Contact forces on a line: energy bounds for ABC with masses 1 : 3 : 1

Particles on a continuous line, at zero total momentum, have H = Σpᵢ²/2mᵢ − Σgᵢⱼ δ(xᵢ − xⱼ), with ħ = 1, masses m_A = 1, m_B = 3 and m_C = 1, and couplings g_AC = 2, g_BC = 2 and g_AB = 1, 2 or 5. Bound the bottom E of the spectrum of ABC, and test its stability.

Bounds given as decimals are rounded outwards (lower ones down, upper ones up), and decimal values of ε down. Percentages come from the printed numbers.

Pairs. If the kinetic energy is shared out as Σaᵢⱼpᵢⱼ², with pᵢⱼ conjugate to xᵢ − xⱼ, each attractive pair contributes at least −g²/4a. With μ the reduced mass, the naive a = 1/(4μ) drops the pairs' overall motion, and Hall and Post's a = (mᵢ + mⱼ)/(2μΣm) does not. Their optimized version also mixes spectators' momenta into each pᵢⱼ (particles are numbered alphabetically). Percentages are gaps to the best upper bound, relative to its size.
For g_AB = 1, the attractive pairs AB, AC and BC get a = (1/3, 1/2, 1/3) and E ≥ −3/4 − 2 − 3 = −23/4 (54%), or a = (8/15, 2/5, 8/15) and E ≥ −15/32 − 5/2 − 15/8 = −155/32 (30%). With p₁₂ = (p₁ − p₂)/2 − (3/16)p₃, p₁₃ = (p₁ − p₃)/2 − (1/9)p₂ and p₂₃ = (p₂ − p₃)/2 + (1/12)p₁, the shares can be a = (0.3258, 0.6641, 0.5344), rounded down, and E ≥ −4.145 (11%).
For g_AB = 2, the attractive pairs AB, AC and BC get a = (1/3, 1/2, 1/3) and E ≥ −3 − 2 − 3 = −8 (50%), or a = (8/15, 2/5, 8/15) and E ≥ −15/8 − 5/2 − 15/8 = −25/4 (17%). With p₁₂ = (p₁ − p₂)/2 − (2/11)p₃, p₁₃ = (p₁ − p₃)/2 and p₂₃ = (p₂ − p₃)/2 + (2/11)p₁, the shares can be a = (0.4795, 0.5541, 0.4795), rounded down, and E ≥ −5.976 (12%).
For g_AB = 5, the attractive pairs AB, AC and BC get a = (1/3, 1/2, 1/3) and E ≥ −75/4 − 2 − 3 = −95/4 (69%), or a = (8/15, 2/5, 8/15) and E ≥ −375/32 − 5/2 − 15/8 = −515/32 (15%). With p₁₂ = (p₁ − p₂)/2 − (5/26)p₃, p₁₃ = (p₁ − p₃)/2 + (17/70)p₂ and p₂₃ = (p₂ − p₃)/2 + (11/30)p₁, the shares can be a = (0.6327, 0.4116, 0.3796), rounded down, and E ≥ −14.95 (6.6%).

Orderings. Cut space into the orderings of the particles, and split each contact's g into shares y and y′ for the two orderings that meet there. In one ordering, give the particles numbers u that step up by y from left to right. Completing the squares |∂ᵢΨ + 2mᵢuᵢΨ|², with Σmu shifted to 0, absorbs those shares and leaves the energy ε = −2[Σmu² − (Σmu)²/Σm], so E ≥ min ε. One choice is y = g/2. Another is Barta's, 2mᵢuᵢ = −∂ᵢ ln ψ for ψ = exp(−Σκᵢⱼ|xᵢ − xⱼ|) with κ = μg, and then ε is ψ's local energy. Mirror images are counted together.
For g_AB = 1, κ = 3/4 (AB), 1 (AC) and 3/2 (BC).
ordering | ε for y = g/2 | 2mu from ψ | its ε
ABC | −12/5 | −7/4, −3/4, 5/2 | −19/4
ACB | −32/5 | −7/4, −1/2, 9/4 | −5/2
BAC | −17/5 | −9/4, −1/4, 5/2 | −4
Halving is limited by ACB, where u = (0, 1, 2) and E ≥ −2[13 − 7²/5] = −32/5 (72%). Barta's choice is limited by ABC, and gives E ≥ −19/4 (27%).
For g_AB = 2, κ = 3/2 (AB), 1 (AC) and 3/2 (BC).
ordering | ε for y = g/2 | 2mu from ψ | its ε
ABC | −4 | −5/2, 0, 5/2 | −25/4
ACB | −32/5 | −5/2, −1/2, 3 | −19/4
BAC | −32/5 | −3, 1/2, 5/2 | −19/4
Halving is limited by ACB, where u = (0, 1, 2) and E ≥ −2[13 − 7²/5] = −32/5 (20%). Barta's choice is limited by ABC, and gives E ≥ −25/4 (17%).
For g_AB = 5, κ = 15/4 (AB), 1 (AC) and 3/2 (BC).
ordering | ε for y = g/2 | 2mu from ψ | its ε
ABC | −68/5 | −19/4, 9/4, 5/2 | −61/4
ACB | −32/5 | −19/4, −1/2, 21/4 | −16
BAC | −113/5 | −21/4, 11/4, 5/2 | −23/2
Halving is limited by BAC, where u = (0, 5/2, 7/2) and E ≥ −2[37/2 − 6²/5] = −113/5 (61%). Barta's choice is limited by ACB, and gives E ≥ −16 (14%).

Best shares. Maximizing min ε, with y + y′ ≥ g at each contact, is a convex problem, whose solution is rounded here. The last column compares its multipliers with the orderings' probabilities in the best one-term trial state, each rounded so that they add up to 1. For g_AB = 1:
ordering | y | ε | probability
ABC | 0.69, 1.206 | −3.755 | 0.401 / 0.364
ACB | 0.73, 0.794 | −3.757 | 0.318 / 0.363
BAC | 0.31, 1.27 | −3.757 | 0.281 / 0.273
So E ≥ −3.757, and with six decimals in y, E ≥ −3.756 (0.81%, 0.06 s).
For g_AB = 2:
ordering | y | ε | probability
ABC | 1.155, 1.155 | −5.337 | 0.411 / 0.383
ACB | 1, 0.845 | −5.342 | 0.295 / 0.309
BAC | 0.845, 1 | −5.342 | 0.294 / 0.308
So E ≥ −5.342, and with six decimals in y, E ≥ −5.340 (0.21%, 0.02 s).
For g_AB = 5:
ordering | y | ε | probability
ABC | 2.591, 0.932 | −14.07 | 0.437 / 0.429
ACB | 1.977, 1.068 | −14.06 | 0.223 / 0.206
BAC | 2.409, 0.023 | −14.07 | 0.340 / 0.365
So E ≥ −14.07, and with six decimals in y, E ≥ −14.062 (0.25%, 0.02 s).

Upper bounds. The state exp(−Σ c × gap between neighbours) is continuous if each rate c depends only on the two groups that the gap separates, and an ordering then has weight Π1/c, as does its mirror image.
For g_AB = 1, ψ has c = 7/4 (A|BC), 9/4 (B|AC) and 5/2 (C|AB), and the weighted mean of its ε gives E ≤ −3.682. Rates (1.8, 2.4, 2.4) give −3.709, and a sum of six such terms gives −3.726 (0.7 s).
For g_AB = 2, ψ has c = 5/2 (A|BC), 3 (B|AC) and 5/2 (C|AB), and the weighted mean of its ε gives E ≤ −85/16. Rates (2.5, 3.1, 2.5) give −5.319, and a sum of six such terms gives −5.329 (0.7 s).
For g_AB = 5, ψ has c = 19/4 (A|BC), 21/4 (B|AC) and 5/2 (C|AB), and the weighted mean of its ε gives E ≤ −559/40. Rates (4.6, 5.4, 2.6) give −14.008, and a sum of six such terms gives −14.027 (0.5 s).

Result. The same method bounds the fragments, whose energies are the break-up thresholds. For g_AB = 1, −3.756 ≤ E ≤ −3.726. The thresholds obey E(BC) ≥ −3/2, E(AC) ≥ −1 and E(AB) ≥ −3/8, so ABC is stable by at least 2.2. For g_AB = 2, −5.340 ≤ E ≤ −5.329. The thresholds obey E(AB) ≥ −3/2, E(BC) ≥ −3/2 and E(AC) ≥ −1, so ABC is stable by at least 3.8. For g_AB = 5, −14.062 ≤ E ≤ −14.027. The thresholds obey E(AB) ≥ −75/8, E(BC) ≥ −3/2 and E(AC) ≥ −1, so ABC is stable by at least 4.6.